Which orbitals give the best lower bound from a few operators: 7 electrons in 5 orbitals of SCl at 2.30 Å

SCl, with its nuclei 2.30 Å apart along z. We keep 7 electrons in 5 atom-centred combinations of ROHF/cc-pVDZ orbitals of the doublet, and freeze the other 26. They are 1 = py(Cl), 2 = px(Cl), 3 = p(S→Cl), 4 = p(Cl→S), 5 = py(S).

Let a_p and b_p remove an up and a down electron from orbital p, and E_pq = a_p†a_q + b_p†b_q. Then H = Σ h_pq E_pq + ½ Σ (pq|rs) (E_pq E_rs − δ_qr E_ps) is defined by these rounded integrals, with h_pq = h_qp and (pq|rs) = (qp|rs) = (rs|pq). Any others are set to zero. That can drop small repulsion integrals, apart from their mean field, which we add to h. With that and the rounding, this H is only a model of the active space. Energies are in millihartree.
h11 = −2889, h22 = −2888, h33 = −2232, h44 = −3084, h55 = −1997, h15 = −45, h34 = −219
(11|11) = 527, (11|22) = 470, (11|33) = 247, (11|44) = 484, (11|55) = 213, (22|22) = 530, (22|33) = 247, (22|44) = 485, (22|55) = 210, (33|33) = 519, (33|44) = 304, (33|55) = 442, (44|44) = 586, (44|55) = 246, (55|55) = 489
(12|12) = 29, (13|13) = 2, (14|14) = 36, (23|23) = 2, (24|24) = 35, (34|34) = 11, (35|35) = 31
(11|34) = 5, (22|34) = 5, (33|15) = 2, (33|34) = 17, (44|15) = 5, (44|34) = 19, (55|15) = −3, (55|34) = 4
(13|35) = 3, (14|35) = 6, (14|45) = 3, (15|34) = 3

E₀ is the lowest energy of this finite-basis H for 7 electrons with total spin 1/2. ⟨H⟩ is linear in the moments γ_pq = ⟨E_pq⟩ and Γ(pq|rs) = ⟨E_pq E_rs⟩ − δ_qr γ_ps, the spin-free one- and two-electron reduced density matrices (RDMs). As H is real, we can take the state to be real, with γ_pq = γ_qp and Γ(pq|rs) = Γ(rs|pq) = Γ(qp|sr). Minimizing ⟨H⟩ over all values of the moments that meet a chosen set of necessary conditions is a semidefinite program, and gives a lower bound (the variational 2-RDM method, or bootstrap).

Our operators are the excitations E_pq, the triplet excitations M_pq = √6 b_p†a_q, the singlet pairs S_pq = b_q a_p + b_p a_q, the triplet pairs T_pq = √6 a_q a_p, the hole pairs S† and T†, and c_p = √2 a_p and c†. The square roots only clear fractions. Averaging a state over all directions of its spin leaves γ and Γ unchanged, so we always do so, for trial states too. Then γ and Γ determine the averages of our operators' products. Normal ordering gives
⟨E_pq†E_rs⟩ = δ_pr γ_qs + Γ(qp|rs)
⟨M_pq†M_rs⟩ = 3δ_pr γ_qs − Γ(qp|rs) − 2Γ(qs|rp)

The N-representability conditions that we impose are:
- Sum rules, two for the number of electrons and one for the total spin: Σ γ_pp = 7, Σ_r Γ(pq|rr) = 6γ_pq and Σ Γ(pq|qp) = −12.
- Box bounds: 0 ≤ γ_pp ≤ 2, 0 ≤ Γ(pp|qq) ≤ 4, and any other γ is within ±1 and Γ within ±2.
- ⟨A†A⟩ ≥ 0 for each single operator A above.
- The square O†O has ⟨O†O⟩ ≥ 0 for every real combination O of the operators in a chosen basis, so that their moment matrix ⟨A†B⟩ is positive semidefinite. It has a block for each type of operator, and the constant 1 counts as type E. Complete blocks give the P (S, T), Q (S†, T†) and G (E, M) conditions.

This H is small enough to diagonalize, so we do that first. To make a trial state, we take the main kets of the exact lowest state, and optimize and round their amplitudes. This trial state, which we don't normalize, gives an upper bound. In its kets, pq creates the singlet pair a_p†b_q† + a_q†b_p†, pp creates a_p†b_p†, and a lone p creates a_p†.
ψ = 50|11 22 34 5⟩ + 43|11 22 44 5⟩ + 27|11 22 33 5⟩ − 15|22 44 55 1⟩ − 9|22 34 55 1⟩ + 5|11 22 35 4⟩ − 3|22 33 55 1⟩ − 2|11 33 44 5⟩
Its energy is U ≈ −11574.158, and its correlation energy, counted from the determinant of its most occupied natural orbitals, is 24. The orbitals hold 1.95, 2.00, 0.82, 1.18 and 1.05 electrons. By the gap we mean U minus the lower bound, and by a gain or loss a rise or fall of the lower bound. We also solve with complete blocks beforehand, and use that bound and E₀ to judge our progress and decide when to stop.

We start with these operators in the basis:
Complete blocks: S, S†, T, T†
The bound is then −11598.04.

A complete block is the same condition in any orbitals, but a few operators are not, and nor are the box bounds. We add up to 12 operators in these orbitals, and then start again in localized orbitals that span the same space. To set that budget, we made a first run in each set of orbitals, not shown here. Each could go past 12 operators while its gap was still large, but had to stop once it had 24 or more. They added 12 and 12 respectively. We took the smallest number, but at least 12. At each step we look for single operators or small groups that would rule out the current minimizer, and shortlist them, mainly by cheap estimates that use ψ. We try each candidate by solving again, and keep the one that raises the bound most per operator. Those that we show or work through are picked afterwards: the winner, and a sample that favours large gains and violations. Choices are made before rounding, and ties or very near ties are broken arbitrarily. Gains, losses and computed bounds follow from the rounded gaps, so a very small gain or loss shows as zero. Moments, matrix entries, weights and other diagnostics are each rounded from unrounded values, so they can disagree in the last digits, or show as zero when small. Numbers are computed in floating point unless they are called proved. Proved bounds are rounded outwards, and the windows between them come from the printed numbers, as do percentages. By the minimizer we mean the optimal moments, taken near their analytic centre if they aren't unique.

In tables, O combines the new operators, and perhaps some already in the basis, so that its square has a negative average at the minimizer.

Steps 1 and 2, showing only what we keep:
step | gap | add | O | ⟨O†O⟩ | in ψ | gain
1 | 23.88 | E11, E33, E43, E44 | E33 + 0.8 E43 − 0.7 E11 − 0.3 E44 | −0.22 | 0.094 | 8.68
2 | 15.20 | E55 | E44 − 0.6 E43 − 0.6 E55 | −0.078 | 0.045 | 4.41

The dual solution is a certificate: it writes ⟨H⟩ as the bound plus nonnegative terms, such as weighted squares. A term's slack is its value in ψ, so the slacks add up to the gap and show where the bound, or ψ, falls short. In a tight certificate, an operator's square can therefore have a large weight only if the operator nearly annihilates ψ. A certificate's split into squares isn't unique, so squares that we quote in different places can come from different splits. If a square averages to −v at the minimizer, forcing it up to zero should raise the bound by about kv²/2, where k is its stiffness. A new operator often gains more than that, since it allows other squares too. One extra solve gives the stiffness of every square: 1/k = gᵀ(∇²Φ)⁻¹g, where g is the gradient of that average with respect to the independent moments, and Φ = −μ Σ log det is the interior-point solver's barrier, summed over the blocks and scalar inequalities, at the central path's point with μ = gap/200.

Step 3. The gap is 10.79. We try 19 candidates, and show 8.
Slack in each block or other part of the certificate, leaving out any that rounds to zero: single operators 0.4, E 6.2, S 1.3, S† 2.0, T† 0.9.
Terms with most slack, taking at most one from each block: the square of E43 + 0.91 E33 − 0.72 E11 − 0.61 E44 + … with weight 65 has 6.3.
The off-diagonal moments that lower the minimizer's energy most, relative to ψ, are Γ(35|53) = −0.61 (−0.51 in ψ; coefficient 31 in ⟨H⟩, counting every term with this moment), γ15 = 0.231 (0.210 in ψ; coefficient −90 in ⟨H⟩) and Γ(14|14) = −0.014 (0.000 in ψ; coefficient 36 in ⟨H⟩).
add | lowest eigenvector of the enlarged matrix | eigenvalue −v | eigenvector's square in ψ | k | kv²/2 | gain
E13, E14, E53 | 0.7 E14 − 0.6 E13 + 0.3 E53 | −0.012 | 0.0057 | 980 | 0.07 | 0.10
E13, E53, E54 | 0.7 E13 − 0.5 E53 + 0.4 E54 | −0.019 | 0.021 | 1300 | 0.23 | 0.40
E14, E53 | 0.9 E14 + 0.4 E53 | −0.0042 | 0.0041 | 2400 | 0.02 | 0.03
E15 | 0.7 E15 + 0.4 E33 + 0.4 E43 − 0.3 E11 + … | −0.021 | 0.019 | 6300 | 1.4 | 1.13
E34 | 0.6 E33 − 0.5 E44 + 0.5 E43 − 0.3 E34 + … | −0.032 | 0.0046 | 23000 | 12 | 6.43
M15, M33, M43 | 0.8 M43 + 0.5 M33 + 0.3 M15 | −0.058 | 0.0073 | 470 | 0.79 | 0.61
M33, M44 | 0.7 M44 + 0.7 M33 | −0.010 | 0.020 | 170 | 0.01 | 0.01
M34, M44, M55 | 0.8 M34 + 0.7 M44 + 0.08 M55 | −0.051 | 0.039 | 590 | 0.77 | 0.32
We keep E34, which moves an electron from p(Cl→S) to p(S→Cl). The operator E34 − 1.2 E33 takes an electron from the antibonding combination of p(Cl→S) and p(S→Cl), φ4 − 1.2φ3 (where φ_p is orbital p), which holds only 0.06 electrons. So its square averages to only 0.20 in ψ, against 1.8 for E34 alone. The new certificate has E34 in the square of E33 − 0.91 E44 + 0.86 E43 − 0.51 E34 + …, with weight 75, and its cross terms with E34 supply −77 of the coefficient −438 of γ34 in ⟨H⟩.

Step 4. The gap is 4.36. We try 9 candidates.
Terms with most slack: the square of S35 − 0.53 S45 − 0.21 S13 + 0.16 S14 with weight 29 has 1.3; the square of S35† + 0.6 S45† − 0.59 S14† + 0.4 S13† with weight 23 has 1.0.
Off the diagonal, the energy is lowered most by Γ(35|53) = −0.59 (−0.51 in ψ; coefficient 31 in ⟨H⟩), γ15 = 0.221 (0.210 in ψ; coefficient −90 in ⟨H⟩), Γ(14|14) = −0.014 (0.000 in ψ; coefficient 36 in ⟨H⟩) and Γ(33|34) = 0.340 (0.348 in ψ; coefficient 34 in ⟨H⟩).
As a check, we then solve for each operator not yet in block E, with these gains: the constant → 0.00; E12 → 0.00; E13 → 0.00; E14 → 0.00; E15 → 0.70; E21 → 0.00; E22 → 0.00; E23 → 0.00; E24 → 0.00; E25 → 0.00; E31 → 0.00; E32 → 0.00; E35 → 0.00; E41 → 0.00; E42 → 0.00; E45 → 0.00; E51 → 0.11; E52 → 0.00; E53 → 0.00; E54 → 0.00.
The best of these is also the best of our candidates. We keep E15, which moves an electron from py(S) to py(Cl). Since E15 puts an electron into the nearly full py(Cl), it nearly annihilates ψ, and its square averages to only 0.053 there. The new certificate has E15 in the square of E33 − 0.79 E44 + 0.78 E43 − 0.37 E11 + 0.29 E15 + …, with weight 69, and its cross terms with E15 supply −15 of the coefficient −90 of γ15 in ⟨H⟩.

Step 5. The gap is 3.66. We try 12 candidates, and show 8.
(a) The minimizer has Γ(35|53) = −0.593 (−0.51 in ψ; coefficient 31 in ⟨H⟩), γ33 = 0.823, γ34 = 0.919, γ44 = 1.180, Γ(14|35) = −0.115, Γ(14|41) = −1.135, Γ(14|45) = −0.165, Γ(35|54) = −0.511 and Γ(45|54) = −0.45. For O = E14 + E53 − 0.3 E54,
⟨O†O⟩ = [γ44 + Γ(14|41)] + [γ33 + Γ(35|53)] + 0.09[γ44 + Γ(45|54)] + 2Γ(14|35) − 0.6Γ(14|45) − 0.6[γ34 + Γ(35|54)] = 0.045 + 0.230 + 0.066 − 0.230 + 0.099 − 0.245 = −0.035, against 0.020 in ψ.
Adding E14, E53 and E54 would give the enlarged matrix the lowest eigenvalue −0.017, whose eigenvector's square has stiffness 1800, which suggests a gain of 0.26. They gain 0.27, though none of them helps alone.
(b) The minimizer has Γ(34|34) = 0.306 (0.320 in ψ; coefficient 11 in ⟨H⟩) and Γ(45|54) = −0.45 (−0.53 in ψ; coefficient 0 in ⟨H⟩). For A = M43, B = M44, C = M34 and D = M55,
⟨A†A⟩ = 3γ33 − 2Γ(33|44) − Γ(34|43) = 0.557
⟨A†B⟩ = 3γ34 − 3Γ(34|44) = 1.019, ⟨B†B⟩ = 3γ44 − 3Γ(44|44) = 1.909
⟨A†C⟩ = −3Γ(34|34) = −0.919, ⟨B†C⟩ = −3Γ(34|44) = −1.739, ⟨C†C⟩ = 3γ44 − 2Γ(33|44) − Γ(34|43) = 1.63
⟨A†D⟩ = −Γ(34|55) − 2Γ(35|54) = 0.06, ⟨B†D⟩ = −Γ(44|55) − 2Γ(45|54) = −0.36, ⟨C†D⟩ = −Γ(34|55) − 2Γ(35|54) = 0.06, ⟨D†D⟩ = 3γ55 − 3Γ(55|55) = 2.85
So O = A − B − 0.5C − 0.1D has ⟨O†O⟩ = −0.034, against 0.015 in ψ.
Adding M34, M43, M44 and M55 would give eigenvalue −0.017 and stiffness 930, so we expect 0.13. They gain 0.48.
Gains from other candidates: E13, E14 and E53 → 0.14; E13 and E54 → 0.02; E14 and E53 → 0.13; E51 → 0.05; M33, M43 and M55 → 0.03; M43, M44 and M55 → 0.08.
We keep M34, M43, M44 and M55.

Step 6. The gap is 3.18. We try 8 candidates, and show 7.
Terms with most slack: the square of S35 − 0.54 S45 + … with weight 18 has 0.7; the square of M43 − 0.95 M44 − 0.43 M34 − 0.14 M55 with weight 21 has 0.5.
Off the diagonal, the energy is lowered most by Γ(35|53) = −0.60 (−0.51 in ψ; coefficient 31 in ⟨H⟩), Γ(35|35) = −0.019 (0.000 in ψ; coefficient 31 in ⟨H⟩) and Γ(14|14) = −0.012 (0.000 in ψ; coefficient 36 in ⟨H⟩).
add | eigenvector | −v | in ψ | k | kv²/2 | gain
E22 | 0.5 E55 + 0.5 E11 − 0.4 E33 − 0.3 E22 + … | −0.00038 | 0.0011 | 15000 | <0.01 | 0.01
E51 | 0.8 E55 − 0.5 E44 − 0.4 E33 − 0.1 E51 + … | −0.0032 | 0.0034 | 13000 | 0.07 | 0.12
M11 | 0.7 M43 − 0.7 M44 − 0.3 M34 − 0.05 M11 + … | −0.00046 | 0.012 | 52000 | 0.01 | 0.01
M15 | 0.7 M15 + 0.6 M43 + 0.2 M34 − 0.2 M44 + … | −0.0019 | 0.0086 | 290 | <0.01 | 0.00
M22 | 0.7 M22 − 0.5 M43 + 0.5 M44 + 0.2 M34 + … | −0.00025 | 0.0058 | 6500 | <0.01 | 0.00
M33 | 0.7 M43 − 0.5 M44 − 0.4 M34 + 0.3 M33 + … | −0.0033 | 0.011 | 8500 | 0.05 | 0.04
M51 | 0.7 M43 − 0.7 M44 − 0.3 M34 + 0.012 M51 + … | −0.00040 | 0.012 | 47000 | <0.01 | 0.01
We keep E51, which moves an electron from py(Cl) to py(S).

With 12 operators added, the bound is −11577.22 and the gap is 3.06.

The sum-of-squares certificate for the conditions that we chose, rounded to rational numbers and verified in exact arithmetic, proves E₀ ≥ −11577.22. These are some of its main squares:
weight | operator | slack
101 | E44 − 0.79 E55 − 0.68 E43 − 0.57 E33 + … | 0.18
25 | M43 − 0.9 M44 − 0.37 M34 − 0.13 M55 | 0.48
12 | S34† + 0.69 S44† + 0.69 S33† + 0.22 S55† + … | 0.08
The operator E44 − 1.2 E43 takes an electron from the antibonding combination of p(Cl→S) and p(S→Cl), φ4 − 1.2φ3, which holds only 0.06 electrons. So its square averages to only 0.19 in ψ, against 1.7 for E44 alone.
The operator M43 − 0.8 M44 takes an electron from the antibonding combination of p(S→Cl) and p(Cl→S), φ3 − 0.8φ4, which holds only 0.06 electrons. So its square averages to only 0.13 in ψ, against 0.60 for M43 alone.
The operator S34† + 0.8 S33† puts an electron into the bonding combination of p(Cl→S) and p(S→Cl), φ4 + 0.8φ3, which already holds 1.94 electrons. So its square averages to only 0.10 in ψ, against 1.2 for S34† alone.

With the trial state, we have proved −11577.22 ≤ E₀ ≤ −11574.15, a window of 3.07, or 13% of ψ's correlation energy. Our earlier diagonalization gave E₀ ≈ −11574.49, so the lower bound is off by 2.73 and the upper by 0.34.

Now take localized orbitals. In terms of the first set of orbitals χ, they are:
1 = py(Cl) ≈ 0.99χ1 + 0.17χ5
2 = px(Cl) ≈ χ2
3 = σ(S–Cl) ≈ 0.63χ3 + 0.78χ4
4 = py(S) ≈ −0.17χ1 + 0.99χ5
5 = σ*(S–Cl) ≈ 0.78χ3 − 0.63χ4
The integrals are rounded afresh, so E₀ may change a little:
h11 = −2879, h22 = −2888, h33 = −2960, h44 = −2005, h55 = −2355, h14 = 100, h35 = 370
(11|11) = 511, (11|22) = 463, (11|33) = 396, (11|44) = 228, (11|55) = 337, (22|22) = 530, (22|33) = 396, (22|44) = 217, (22|55) = 336, (33|33) = 486, (33|44) = 327, (33|55) = 412, (44|44) = 477, (44|55) = 360, (55|55) = 403
(12|12) = 28, (13|13) = 25, (14|14) = 16, (15|15) = 14, (23|23) = 23, (25|25) = 14, (34|34) = 11, (35|35) = 119, (45|45) = 19
(11|14) = −48, (11|35) = −109, (22|14) = −41, (22|35) = −115, (33|14) = −5, (33|35) = −37, (44|14) = 40, (44|35) = 91, (55|14) = 5, (55|35) = 12
(12|24) = −5, (13|15) = −15, (13|34) = 4, (13|45) = 8, (14|35) = 34, (15|34) = 3, (23|25) = −16, (34|45) = 13

As before, we first diagonalize H, solve with complete blocks, and make a trial state:
ψ = 100|11 22 33 4⟩ − 15|11 22 55 4⟩ − 5|22 33 44 1⟩ + 5|22 35 44 1⟩ − 4|11 22 34 5⟩ − 2|11 33 55 4⟩ − 2|22 33 55 4⟩ − 2|22 44 55 1⟩
Its energy is U ≈ −11569.819, and its correlation energy, counted from its first ket, is 23. The orbitals hold 1.99, 2.00, 1.95, 1.01 and 0.05 electrons.

With the same starting basis, the bound is −11592.77.

Step 1. The gap is 22.95. We try 22 candidates, and show 8.
(a) The minimizer has Γ(15|34) = 0.20 (0.05 in ψ; coefficient 6 in ⟨H⟩). For A = E15 and B = E43,
⟨A†A⟩ = γ55 + Γ(15|51) = 0.0386
⟨A†B⟩ = Γ(15|34) = 0.203, ⟨B†B⟩ = γ33 + Γ(34|43) = 0.90
So O = A − 0.2B has ⟨O†O⟩ = −0.0066, against 0.024 in ψ.
Adding E15 and E43 would give eigenvalue −0.0067 and stiffness 290, so we expect 0.01. They gain 0.06.
(b) The minimizer has Γ(14|35) = −0.41 (−0.10 in ψ; coefficient 68 in ⟨H⟩) and Γ(44|55) = 0.20 (0.06 in ψ). For A = M45, B = M15 and C = M43,
⟨A†A⟩ = 3γ55 − 2Γ(44|55) − Γ(45|54) = 0.031
⟨A†B⟩ = −2Γ(14|55) − Γ(15|54) = 0.023, ⟨B†B⟩ = 3γ55 − 2Γ(11|55) − Γ(15|51) = 0.152
⟨A†C⟩ = 3γ35 − Γ(34|45) − 2Γ(35|44) = 0.26, ⟨B†C⟩ = −2Γ(14|35) − Γ(15|34) = 0.61, ⟨C†C⟩ = 3γ33 − 2Γ(33|44) − Γ(34|43) = 2.62
So O = A + 0.9B − 0.3C has ⟨O†O⟩ = −0.054, against 0.22 in ψ.
Adding M15, M43 and M45 would give eigenvalue −0.029 and stiffness 89, so we expect 0.04. They gain 0.21.
(c) The minimizer has Γ(14|35) = −0.41 (−0.10 in ψ; coefficient 68 in ⟨H⟩), γ11 = 1.89, γ33 = 1.90, γ55 = 0.11, Γ(14|41) = −1.00, Γ(14|53) = 0.03, Γ(35|35) = −0.43 and Γ(35|53) = 0.00. For O = E35 + 0.4 E41 + 0.2 E53,
⟨O†O⟩ = [γ55 + Γ(35|53)] + 0.16[γ11 + Γ(14|41)] + 0.04[γ33 + Γ(35|53)] + 0.8Γ(14|35) + 0.4Γ(35|35) + 0.16Γ(14|53) = 0.110 + 0.142 + 0.076 − 0.328 − 0.172 + 0.005 = −0.167, against 0.10 in ψ.
Adding E35, E41 and E53 would give eigenvalue −0.14 and stiffness 980, so we expect 10. They gain 12.77.
Gains from other candidates: E11, E35 and E41 → 3.99; E13 and E15 → 0.07; E35 and E41 → 3.47; M13, M15 and M43 → 0.09; M13 and M43 → 0.07.
We keep E35, E41 and E53. To see why E35 and E53 go together, note that E35|11 22 55 4⟩ = E53|11 22 33 4⟩. These kets have amplitudes −15 and 100 in ψ, so they cancel in E35 + 0.15 E53. Its square averages to 0.013 in ψ, against 0.055 for E35 alone. The new certificate has E53 in the square of E35 + 0.2 E41 + 0.18 E53, with weight 131, and its cross terms with E53 supply 48 of the coefficient 119 of Γ(35|35) in ⟨H⟩.

Step 2. The gap is 10.18. We try 22 candidates, and show 10.
Slack by part: single operators 0.3, E 2.2, S 1.5, S† 3.4, T† 2.8.
Terms with most slack: the square of S34† + 0.4 S15† + 0.32 S45† + 0.07 S13† with weight 38 has 2.7; the square of T34† − 0.59 T15† + 0.51 T13† − 0.06 T45† with weight 27 has 2.5; the square of E35 + 0.2 E41 + 0.18 E53 with weight 131 has 2.2.
(a) The minimizer has Γ(35|44) = −0.08 (0.02 in ψ; coefficient 182 in ⟨H⟩) and Γ(11|44) = 2.13 (2.00 in ψ). For A = E35, B = E44, C = E11 and D = E53,
⟨A†A⟩ = γ55 + Γ(35|53) = 0.10
⟨A†B⟩ = Γ(35|44) = −0.080, ⟨B†B⟩ = γ44 + Γ(44|44) = 1.28
⟨A†C⟩ = Γ(11|35) = 0.11, ⟨B†C⟩ = Γ(11|44) = 2.13, ⟨C†C⟩ = γ11 + Γ(11|11) = 3.90
⟨A†D⟩ = Γ(35|35) = −0.35, ⟨B†D⟩ = Γ(35|44) = −0.08, ⟨C†D⟩ = Γ(11|35) = 0.11, ⟨D†D⟩ = γ33 + Γ(35|53) = 1.89
So O = A + 0.7B − 0.4C + 0.2D has ⟨O†O⟩ = −0.15, against 0.012 in ψ.
Adding E11 and E44 would give eigenvalue −0.092 and stiffness 460, so we expect 1.9. They gain 5.02, and separately they gain 0.32 and 0.11.
(b) The minimizer has Γ(55|55) = 0.12 (0.05 in ψ). For A = M55 and B = M22,
⟨A†A⟩ = 3γ55 − 3Γ(55|55) = 0
⟨A†B⟩ = −Γ(22|55) − 2Γ(25|52) = 0.051, ⟨B†B⟩ = 3γ22 − 3Γ(22|22) = 0.23
So O = A − 0.2B has ⟨O†O⟩ = −0.011, against 0.024 in ψ.
Adding M22 and M55 would give eigenvalue −0.011 and stiffness 21, so we expect less than 0.01. They gain 0.03.
Gains from other candidates: the constant → 0.29; E14, E22 and E44 → 6.60; E22 → 0.78; E22 and E44 → 5.00; E33 → 0.31; E33 and E44 → 4.70; M14, M33 and M55 → 0.11; M35, M53 and M55 → 0.17.
We keep E11 and E44. The new certificate has E11 in the square of E35 + 0.29 E44 + 0.17 E53 − 0.16 E11 + …, with weight 205, and its cross terms with E11 supply −79 of the coefficient −218 of Γ(11|35) in ⟨H⟩.

Step 3. The gap is 5.16. We try 17 candidates, and show 7.
Slack by part: single operators 0.2, E 0.6, S 1.5, S† 1.7, T† 1.2.
Terms with most slack: the square of S34† + 0.97 S15† + 0.29 S45† + 0.18 S13† with weight 26 has 1.5; the square of S45 + 0.19 S34 − 0.16 S15 + 0.03 S13 with weight 32 has 1.5; the square of T15† − 0.24 T34† − 0.1 T13† + 0.06 T45† with weight 39 has 0.9.
Off the diagonal, the energy is lowered most by γ35 = 0.020 (0.026 in ψ; coefficient 740 in ⟨H⟩), Γ(14|22) = 0.14 (0.09 in ψ; coefficient −82 in ⟨H⟩) and Γ(35|35) = −0.32 (−0.29 in ψ; coefficient 119 in ⟨H⟩).
add | eigenvector | −v | in ψ | k | kv²/2 | gain
E13, E45 | 0.8 E13 − 0.5 E45 | −0.0059 | 0.016 | 3700 | 0.06 | 0.09
E14 | 0.7 E14 + 0.7 E35 + 0.2 E53 + 0.09 E41 + … | −0.033 | 0.0048 | 3800 | 2.1 | 1.80
E15, E43, E45 | 0.7 E45 − 0.7 E15 + 0.2 E43 | −0.023 | 0.018 | 690 | 0.18 | 0.28
E43, E45 | E45 + 0.2 E43 | −0.0033 | 0.036 | 5100 | 0.03 | 0.03
M14, M35, M53 | 0.8 M35 + 0.6 M14 − 0.1 M53 | −0.012 | 0.010 | 540 | 0.04 | 0.07
M15, M43, M45 | M15 + 0.3 M45 − 0.09 M43 | −0.0026 | 0.016 | 1000 | <0.01 | 0.02
M35, M44, M53 | M35 − 0.2 M53 − 0.1 M44 | −0.019 | 0.019 | 270 | 0.05 | 0.32
We keep E14, which moves an electron from py(S) to py(Cl). Since E14 puts an electron into the nearly full py(Cl), it nearly annihilates ψ, and its square averages to only 0.0080 there. The new certificate has E14 in the square of E35 + 0.36 E44 + 0.26 E14 − 0.2 E11 + …, with weight 199, and its cross terms with E14 supply 37 of the coefficient 80 of Γ(14|44) in ⟨H⟩.

Steps 4 to 6, showing only what we keep:
step | gap | add | O | ⟨O†O⟩ | in ψ | gain
4 | 3.36 | E13, E15, E43, E45 | E45 + 0.6 E13 − 0.6 E15 + 0.2 E43 | −0.028 | 0.019 | 0.61
5 | 2.746 | E55 | E35 + 0.9 E14 + 0.2 E53 + 0.2 E55 + 0.1 E41 − 0.04 E11 | −0.0019 | 0.0029 | 0.147
6 | 2.599 | 1 | E44 + 0.5 E11 − 2 | −0.0044 | 0.0023 | 0.094

With 12 operators added, the bound is −11572.324 and the gap is 2.505.

The sum-of-squares certificate for the conditions that we chose, rounded to rational numbers and verified in exact arithmetic, proves E₀ ≥ −11572.324. These are some of its main squares:
weight | operator | slack
203 | E35 + 0.38 E44 + 0.36 E14 − 0.2 E11 + … | 0.17
61 | S33† − 0.27 S35† + 0.16 S55† + 0.05 S14† + … | 0.11
43 | E45 + 0.91 E13 + 0.19 E43 + 0.16 E15 | 0.96

With the trial state, we have proved −11572.324 ≤ E₀ ≤ −11569.818, a window of 2.506, or 11% of ψ's correlation energy. Our earlier diagonalization gave E₀ ≈ −11570.032, so the lower bound is off by 2.292 and the upper by 0.214.

Each set of orbitals has its own trial state, and complete blocks would leave them gaps of 2.351 and 2.043. So to compare them, we give how far each gap is above that:
operators added, at most | atom-centred orbitals | localized orbitals
0 | 21.53 | 20.91
2 | 21.53 | 20.91
5 | 8.44 | 3.12
7 | 1.31 | 1.32
10 | 1.31 | 0.703
12 | 0.71 | 0.462